Contact forces on a line: energy bounds for AAB, AAC and AABC with masses 2 : 1 : 2

Particles on a continuous line, at zero total momentum, have H = Σpᵢ²/2mᵢ − Σgᵢⱼ δ(xᵢ − xⱼ), with ħ = 1, masses m_A = 2, m_B = 1 and m_C = 2, and couplings g_AA = 1, g_AB = 3, g_AC = 3 and g_BC = 2. Like particles are bosons. Bound the bottom E of the spectrum of AAB, AAC and AABC, and test its stability.

Bounds given as decimals are rounded outwards (lower ones down, upper ones up), and decimal values of ε down. Percentages come from the printed numbers.

Pairs. If the kinetic energy is shared out as Σaᵢⱼpᵢⱼ², with pᵢⱼ conjugate to xᵢ − xⱼ, each attractive pair contributes at least −g²/4a. With μ the reduced mass, the naive a = 1/[2μ(N − 1)], for N particles, drops the pairs' overall motion, and Hall and Post's a = (mᵢ + mⱼ)/(2μΣm) does not. Their optimized version also mixes spectators' momenta into each pᵢⱼ (particles are numbered alphabetically). Percentages are gaps to the best upper bound, relative to its size.
For AAB, the attractive pairs AA and AB get a = (1/4, 3/8) and E ≥ −1 + 2 × (−6) = −13 (57%), or a = (2/5, 9/20) and E ≥ −5/8 + 2 × (−5) = −85/8 (29%). With p₁₂ = (p₁ − p₂)/2 and p₁₃ = (p₁ − p₃)/2, the shares can be a = (0.2222, 0.5555), rounded down, and E ≥ −9.226 (12%).
For AAC, the attractive pairs AA and AC get a = (1/4, 1/4) and E ≥ −1 + 2 × (−9) = −19 (65%), or a = (1/3, 1/3) and E ≥ −3/4 + 2 × (−27/4) = −57/4 (24%). With p₁₂ = (p₁ − p₂)/2 and p₁₃ = (p₁ − p₃)/2 − (3/20)p₂, the shares can be a = (0.1522, 0.4115), rounded down, and E ≥ −12.58 (9.1%).
For AABC, the attractive pairs AA, AB, AC and BC get a = (1/6, 1/4, 1/6, 1/4) and E ≥ −3/2 + 2 × (−9) + 2 × (−27/2) − 4 = −101/2 (93%), or a = (2/7, 9/28, 2/7, 9/28) and E ≥ −7/8 + 2 × (−7) + 2 × (−63/8) − 28/9 = −2429/72 (29%). With p₁₂ = (p₁ − p₂)/2, p₁₃ = (p₁ − p₃)/2 + (1/14)p₂ + (1/7)p₄, p₁₄ = (p₁ − p₄)/2 − (1/10)p₂ and p₃₄ = (p₃ − p₄)/2 − (1/7)(p₁ + p₂), the shares can be a = (0.11324, 0.39998, 0.33308, 0.25286), rounded down, and E ≥ −30.93 (18%).

Orderings. Cut space into the orderings of the particles, and split each contact's g into shares y and y′ for the two orderings that meet there. In one ordering, give the particles numbers u that step up by y from left to right. Completing the squares |∂ᵢΨ + 2mᵢuᵢΨ|², with Σmu shifted to 0, absorbs those shares and leaves the energy ε = −2[Σmu² − (Σmu)²/Σm], so E ≥ min ε. One choice is y = g/2. Another is Barta's, 2mᵢuᵢ = −∂ᵢ ln ψ for ψ = exp(−Σκᵢⱼ|xᵢ − xⱼ|) with κ = μg, and then ε is ψ's local energy. Mirror images are counted together.
For AAB, κ = 1 (AA) and 2 (AB).
ordering | ε for y = g/2 | 2mu from ψ | its ε
AAB | −27/5 | −3, −1, 4 | −21/2
ABA | −18 | −3, 0, 3 | −9/2
Halving is limited by ABA, where u = (0, 3/2, 3) and E ≥ −2[81/4 − (15/2)²/5] = −18 (118%). Barta's choice is limited by AAB, and gives E ≥ −21/2 (27%).
For AAC, κ = 1 (AA) and 3 (AC).
ordering | ε for y = g/2 | 2mu from ψ | its ε
AAC | −26/3 | −4, −2, 6 | −14
ACA | −18 | −4, 0, 4 | −8
Halving is limited by ACA, where u = (0, 3/2, 3) and E ≥ −2[45/2 − 9²/6] = −18 (56%). Barta's choice is limited by AAC, and gives E ≥ −14 (21%).
For AABC, κ = 1 (AA), 2 (AB), 3 (AC) and 4/3 (BC).
ordering | ε for y = g/2 | 2mu from ψ | its ε
AABC | −153/7 | −6, −4, 8/3, 22/3 | −30
AACB | −117/7 | −6, −4, 14/3, 16/3 | −98/3
ABAC | −306/7 | −6, −4/3, 0, 22/3 | −70/3
ABCA | −234/7 | −6, −4/3, 4/3, 6 | −58/3
ACAB | −234/7 | −6, −4/3, 2, 16/3 | −74/3
BAAC | −18 | −16/3, −2, 0, 22/3 | −86/3
Halving is limited by ABAC, where u = (0, 3/2, 3, 9/2) and E ≥ −2[243/4 − (33/2)²/7] = −306/7 (67%). Barta's choice is limited by AACB, and gives E ≥ −98/3 (25%).

Best shares. Maximizing min ε, with y + y′ ≥ g at each contact, is a convex problem, whose solution is rounded here. The last column compares its multipliers with the orderings' probabilities in the best one-term trial state, each rounded so that they add up to 1. For AAB:
ordering | y | ε | probability
AAB | 0.5, 1.97 | −8.386 | 0.697 / 0.641
ABA | 1.03, 1.03 | −8.488 | 0.303 / 0.359
So E ≥ −8.488, and with six decimals in y, E ≥ −8.417 (1.8%, 0.04 s).
For AAC:
ordering | y | ε | probability
AAC | 0.5, 1.794 | −11.65 | 0.639 / 0.596
ACA | 1.206, 1.206 | −11.64 | 0.361 / 0.404
So E ≥ −11.65, and with six decimals in y, E ≥ −11.64 (0.95%, 0.01 s).
For AABC:
ordering | y | ε | probability
AABC | 0.5, 2.039, 0.639 | −26.32 | 0.126 / 0.119
AACB | 0.5, 1.905, 1.361 | −26.31 | 0.186 / 0.168
ABAC | 0.963, 0.961, 1.61 | −26.31 | 0.142 / 0.149
ABCA | 1.143, 1, 1.39 | −26.31 | 0.149 / 0.170
ACAB | 1.237, 1.095, 1.857 | −26.32 | 0.207 / 0.210
BAAC | 2.037, 0.5, 1.763 | −26.31 | 0.190 / 0.184
So E ≥ −26.32, and with six decimals in y, E ≥ −26.31 (0.46%, 0.03 s).

Upper bounds. The state exp(−Σ c × gap between neighbours) is continuous if each rate c depends only on the two groups that the gap separates, and an ordering then has weight Π1/c, as does its mirror image.
For AAB, ψ has c = 3 (A|AB) and 4 (B|AA), and the weighted mean of its ε gives E ≤ −81/10. Rates (3.3, 3.7) give −8.227, and a sum of six such terms gives −8.267 (0.3 s).
For AAC, ψ has c = 4 (A|AC) and 6 (C|AA), and the weighted mean of its ε gives E ≤ −80/7. Rates (4.2, 5.7) give −11.50, and a sum of six such terms gives −11.53 (0.2 s).
For AABC, ψ has c = 6 (A|ABC), 16/3 (B|AAC), 22/3 (C|AAB), 10 (AA|BC) and 22/3 (AB|AC), and the weighted mean of its ε gives E ≤ −26.00. Rates (6.3, 5.1, 7.2, 9.6, 7.7) give −26.14, and a sum of six such terms gives −26.19 (1.9 s).

Result. The same method bounds the fragments, whose energies are the break-up thresholds. For AAB, −8.417 ≤ E ≤ −8.267. The thresholds obey E(AB) ≥ −3 and E(AA) ≥ −1/2, so AAB is stable by at least 5.2. For AAC, −11.64 ≤ E ≤ −11.53. The thresholds obey E(AC) ≥ −9/2 and E(AA) ≥ −1/2, so AAC is stable by at least 7.0. For AABC, −26.31 ≤ E ≤ −26.19. The thresholds obey E(AAC) ≥ −11.64, E(ABC) ≥ −11.38, E(AAB) ≥ −8.42 and E(AC) + E(AB) ≥ −7.50, and the rest are no lower than the last, so AABC is stable by at least 14.